An electron and a repulsive charge in a disc with a magnetic field: Temple and Lehmann bounds

In effective atomic units, H = ½(−i∇ + A)² + 1/r acts in the 2D continuum region r < 3, with ψ = 0 at r = 3. The vector potential A_φ = 0.25r describes a uniform field B = 0.5. States go as e^(imφ). Enclose E, the lowest level with m = 0. Levels are counted within that sector.

Bounds, including intermediate ones, are rounded outwards (lower ones down, upper ones up). Gaps and percentages come from the printed numbers.

If E < ρ ≤ E₂, the second level, then (H − E)(H − ρ) ≥ 0. That gives Temple's E ≥ ⟨H⟩ − variance/(ρ − ⟨H⟩) whenever ⟨H⟩ < ρ. Here ½(m/r + A_φ)² = 0.03125r². Since 1/r + 0.03125r² ≥ 0.594, and the second level without it is at least 1.692, E₂ ≥ 2.286. Rounding down, take ρ = 2.2.

Put r = 3x and write the radial function as f(x). On 0 < x < 1,
  Hf = [−16x f″ − 16f′ + (96 + 81x³)f]/(288x).
The measure is x dx, and f needs f(1) = 0. In two dimensions ⟨H²⟩ diverges without the cusp f′(0) = 6f(0), so that is imposed too. The first three basis functions are
  f₁ = 1 + 6x − 7x²,  Hf₁ = 32/9 − (7/3)x + (9/32)x² + (27/16)x³ − (63/32)x⁴
  f₂ = x² − x³,  Hf₂ = −2/9 + (5/6)x − (1/3)x² + (9/32)x⁴ − (9/32)x⁵
  f₃ = x³ − x⁴,  Hf₃ = −½x + (11/9)x² − (1/3)x³ + (9/32)x⁵ − (9/32)x⁶
i, j | ⟨fᵢ, fⱼ⟩ | ⟨fᵢ, Hfⱼ⟩ | ⟨Hfᵢ, Hfⱼ⟩
1, 1 | 41/30 | 20503/11520 | 28694033/11612160
1, 2 | 1/12 | 981/8960 | 42720589/255467520
2, 2 | 1/168 | 767/80640 | 2835709/127733760
1, 3 | 43/840 | 3365/48384 | 16566679/127733760
2, 3 | 1/252 | 67/9504 | 17358953/830269440
3, 3 | 1/360 | 7607/1330560 | ≈0.0221696078

Alone, f₁ has ⟨H⟩ = 20503/15744 ≈ 1.302 and variance 0.1122. Subtracting 0.1122/0.898 ≈ 0.125 gives E ≥ 1.177.
The 2×2 secular equation ε² − 4.48984ε + 4.15031 ≈ 0 has roots 1.3019 and 3.1880 (rounded up), so E ≤ 1.3019. Lehmann's vector, which maximizes the Temple bound, is near
  f = f₁ − 2f₂ = 1 + 6x − 9x² + 2x³,
  Hf = 4 − 4x + (91/96)x² + (27/16)x³ − (81/32)x⁴ + (9/16)x⁵,
with ⟨H⟩ = 37091/28416 ≈ 1.30529 and variance 0.08495. Subtracting 0.08495/0.8947 ≈ 0.09495 gives E ≥ 1.2103.
The 3×3 secular equation ε³ − 10.89387ε² + 32.66159ε − 26.12876 ≈ 0 has roots 1.2877, 3.1366 and 6.4698 (rounded up), so E ≤ 1.2877. Lehmann's vector is near
  f = f₁ + 12f₂ − 12f₃ = 1 + 6x + 5x² − 24x³ + 12x⁴,
  Hf = 8/9 + (41/3)x − (1765/96)x² + (91/16)x³ + (45/32)x⁴ − (27/4)x⁵ + (27/8)x⁶,
with ⟨H⟩ ≈ 1.28793 and variance 0.001501. Subtracting 0.001501/0.9121 ≈ 0.00165 gives E ≥ 1.28628.

More polynomials close the gap, which is given relative to Δ = E₂ − E ≈ 1.74:
functions | Ritz upper | Temple with Ritz's vector | Lehmann lower | gap/Δ | seconds
1 | 1.31 | 1.17 | 1.17 | 0.080 | 0.001
2 | 1.302 | 1.188 | 1.214 | 0.051 | 0.002
3 | 1.2877 | 1.2851 | 1.2864 | 7.5e-4 | 0.003
4 | 1.28760 | 1.28609 | 1.28675 | 4.9e-4 | 0.004
6 | 1.2875374 | 1.2875328 | 1.2875350 | 1.4e-6 | 0.007
8 | 1.2875373233 | 1.2875373180 | 1.2875373208 | 1.4e-9 | 0.01

The lower bound that each floor gives, with three functions (the last is min Hψ/ψ for a polynomial with one node):
floor | ρ | Lehmann
potential's minimum | 2.286 | 1.28653
local energy | 3.02 | 1.28708
At ρ = 2.2, raising the lower bound from 1.2864 to 1.2875373208 closes 87% of the 3-function gap.

The sector's lowest level of H + g/r is concave in g, with slope ⟨1/r⟩. Local-energy bounds put it above 1.3606 at g = 0.1, above 1.2126 at g = −0.1 and below 1.2876 at g = 0. The two chords give 0.730 ≤ ⟨1/r⟩ ≤ 0.750.